A Schur complement for the spin-1/2 XXZ model on a square antiprism

The bonds ⟨ij⟩ are 1–2, 1–3, 1–7, 1–8, 2–3, 2–4, 2–8, 3–4, 3–5, 4–5, 4–6, 5–6, 5–7, 6–7, 6–8, 7–8. H = Σ J [Δ SᵢᶻSⱼᶻ − SᵢˣSⱼˣ − SᵢʸSⱼʸ], in the sector whose total Sᶻ is N below its maximum. Enclose the lowest eigenvalue E₀ for
  (a) N = 4; J = 4; Δ = 3
  (b) N = 4; J = 4; Δ = −1/2
  (c) N = 4; J = 8 on 1–2, 1–8, 2–3, 3–4, 4–5, 5–6, 6–7, 7–8 and 4 elsewhere; Δ = −2

Bounds, including intermediate ones, are rounded outwards (lower ones down, upper ones up). Percentages come from the rounded numbers as printed.

(a) No off-diagonal element is positive, so by Perron–Frobenius some ground state is nonnegative and has every symmetry. Up to the site permutations (1 2 3 4 5 6 7 8) and (1 3)(4 8)(5 7), and flipping all spins, the amplitudes (with their weights) are ψ₁ on ↓↓↓↓↑↑↑↑ (8), ψ₂ on ↓↓↓↑↓↑↑↑ (16), ψ₃ on ↓↓↓↑↑↓↑↑ (16), ψ₄ on ↓↓↑↓↑↓↑↑ (16), ψ₅ on ↓↓↑↓↑↑↓↑ (8), ψ₆ on ↓↓↑↑↓↓↑↑ (4), ψ₇ on ↓↑↓↑↓↑↓↑ (2). The weight w counts the configurations that share an amplitude. H is symmetric for the squared norm Σ wψ², and ⟨H⟩ = Σ wψ(Hψ)/Σ wψ². On the amplitudes, H acts as
  (Hψ)₁ = 12ψ₁ − 4ψ₂ − 8ψ₃
  (Hψ)₂ = −2ψ₁ − 4ψ₂ − 4ψ₃ − 4ψ₄ − 2ψ₅
  (Hψ)₃ = −4ψ₁ − 4ψ₂ − 12ψ₃ − 4ψ₄ − 4ψ₅ − 4ψ₆
  (Hψ)₄ = −4ψ₂ − 4ψ₃ − 16ψ₄ − 4ψ₅ − 2ψ₆ − 2ψ₇
  (Hψ)₅ = −4ψ₂ − 8ψ₃ − 8ψ₄ − 12ψ₅
  (Hψ)₆ = −16ψ₃ − 8ψ₄ − 24ψ₆
  (Hψ)₇ = −16ψ₄

Single out ψ₆, which has the lowest diagonal entry. Call its index a, and write Hₐₖ for the coefficient of ψₖ in (Hψ)ₐ. The block Q of the other amplitudes has no positive off-diagonal element. So for any positive vector u, it exceeds the diagonal matrix of the ratios dₖ = (Qu)ₖ/uₖ by a sum of squares. Eliminating those amplitudes then proves H ≥ E, if E is below every dₖ and Σₖ HₐₖHₖₐ/(dₖ − E) ≤ Hₐₐ − E. With u = (1, …, 1) the ratios are 0, −16, −28, −30, −32, −16, and E = −35.49 passes:
  64/(−28 + 35.49) + 16/(−30 + 35.49) ≤ 11.4592 ≤ −24 + 35.49 = 11.49.

With u = (1, 2, 4, 4, 4, 2) the ratios are −28, −25, −23, −27, −30, −32, and E = −33.09 passes:
  64/(−23 + 33.09) + 16/(−27 + 33.09) ≤ 8.9702 ≤ −24 + 33.09 = 9.09.

For an upper bound, ψ = (2, 3, 9, 8, 7, 24, 4) has Hψ = (−60, −98, −284, −260, −232, −784, −128) and ⟨H⟩ = (−960 − 4704 − 40896 − 33280 − 12992 − 75264 − 1024)/(32 + 144 + 1296 + 1024 + 392 + 2304 + 32) ≤ −32.3736. Second-order perturbation theory, Hₐₐ − Σₖ HₐₖHₖₐ/(Hₖₖ − Hₐₐ), gives −24 − 16/3 − 2 ≈ −31.333, provably too high.

Hence −33.09 ≤ E₀ ≤ −32.3736, a gap of 8.6% of the trial energy's depth below the best unsymmetrized configuration (at −24). Numerically (uncertified) E₀ ≈ −32.3847, so the lower bound has 98% of the slack.

(b) Now
  (Hψ)₁ = −2ψ₁ − 4ψ₂ − 8ψ₃
  (Hψ)₂ = −2ψ₁ − 4ψ₂ − 4ψ₃ − 4ψ₄ − 2ψ₅
  (Hψ)₃ = −4ψ₁ − 4ψ₂ + 2ψ₃ − 4ψ₄ − 4ψ₅ − 4ψ₆
  (Hψ)₄ = −4ψ₂ − 4ψ₃ − 2ψ₄ − 4ψ₅ − 2ψ₆ − 2ψ₇
  (Hψ)₅ = −4ψ₂ − 8ψ₃ − 8ψ₄ + 2ψ₅
  (Hψ)₆ = −16ψ₃ − 8ψ₄ + 4ψ₆
  (Hψ)₇ = −16ψ₄

Single out ψ₂. With u = (6, 7, 7, 7, 8, 7) the ratios are −34/3, −14, −100/7, −14, −17, −16, and E = −17.43 passes:
  8/(−34/3 + 17.43) + 16/(−14 + 17.43) + 16/(−100/7 + 17.43) + 8/(−14 + 17.43) ≤ 13.3979 ≤ −4 + 17.43 = 13.43.

With u = (24, 32, 33, 33, 37, 31) the ratios are −38/3, −111/8, −14, −454/33, −628/37, −528/31, and E = −17.35 passes:
  8/(−38/3 + 17.35) + 16/(−111/8 + 17.35) + 16/(−14 + 17.35) + 8/(−454/33 + 17.35) ≤ 13.3156 ≤ −4 + 17.35 = 13.35.

For an upper bound, ψ = (5, 6, 7, 7, 7, 8, 6) has Hψ = (−90, −104, −118, −122, −122, −136, −112) and ⟨H⟩ = (−3600 − 9984 − 13216 − 13664 − 6832 − 4352 − 1344)/(200 + 576 + 784 + 784 + 392 + 256 + 72) = −6624/383 ≤ −17.2950. Second-order perturbation theory gives −4 − 4 − 8/3 − 8 − 4/3 = −20, provably too low.

Hence −17.35 ≤ E₀ ≤ −17.2950, a gap of 0.36% of the trial energy's depth below the best unsymmetrized configuration (at −2). Numerically E₀ ≈ −17.3028, so the lower bound has 86% of the slack.

(c) Now
  (Hψ)₁ = −16ψ₁ − 8ψ₂ − 8ψ₃
  (Hψ)₂ = −4ψ₁ − 4ψ₂ − 8ψ₃ − 4ψ₄ − 4ψ₅
  (Hψ)₃ = −4ψ₁ − 8ψ₂ + 8ψ₃ − 8ψ₄ − 4ψ₅ − 4ψ₆
  (Hψ)₄ = −4ψ₂ − 8ψ₃ + 12ψ₄ − 8ψ₅ − 4ψ₆ − 4ψ₇
  (Hψ)₅ = −8ψ₂ − 8ψ₃ − 16ψ₄ + 16ψ₅
  (Hψ)₆ = −16ψ₃ − 16ψ₄ + 16ψ₆
  (Hψ)₇ = −32ψ₄ + 16ψ₇

Single out ψ₁. With u = (1, …, 1) the ratios are −20, −16, −16, −16, −16, −16, and E = −25.42 passes:
  32/(−20 + 25.42) + 32/(−16 + 25.42) ≤ 9.3011 ≤ −16 + 25.42 = 9.42.

With u = (16, 13, 9, 10, 9, 8) the ratios are −61/4, −172/13, −208/9, −108/5, −208/9, −20, and E = −23.22 passes:
  32/(−61/4 + 23.22) + 32/(−172/13 + 23.22) ≤ 7.2186 ≤ −16 + 23.22 = 7.22.

For an upper bound, ψ = (23, 11, 9, 6, 7, 6, 5) has Hψ = (−528, −260, −208, −144, −144, −144, −112) and ⟨H⟩ = (−97152 − 45760 − 29952 − 13824 − 8064 − 3456 − 1120)/(4232 + 1936 + 1296 + 576 + 392 + 144 + 50) ≤ −23.1078. Second-order perturbation theory gives −16 − 8/3 − 4/3 = −20, provably too high.

Hence −23.22 ≤ E₀ ≤ −23.1078, a gap of 1.6% of the trial energy's depth below the best unsymmetrized configuration (at −16). Numerically E₀ ≈ −23.1185, so the lower bound has 90% of the slack.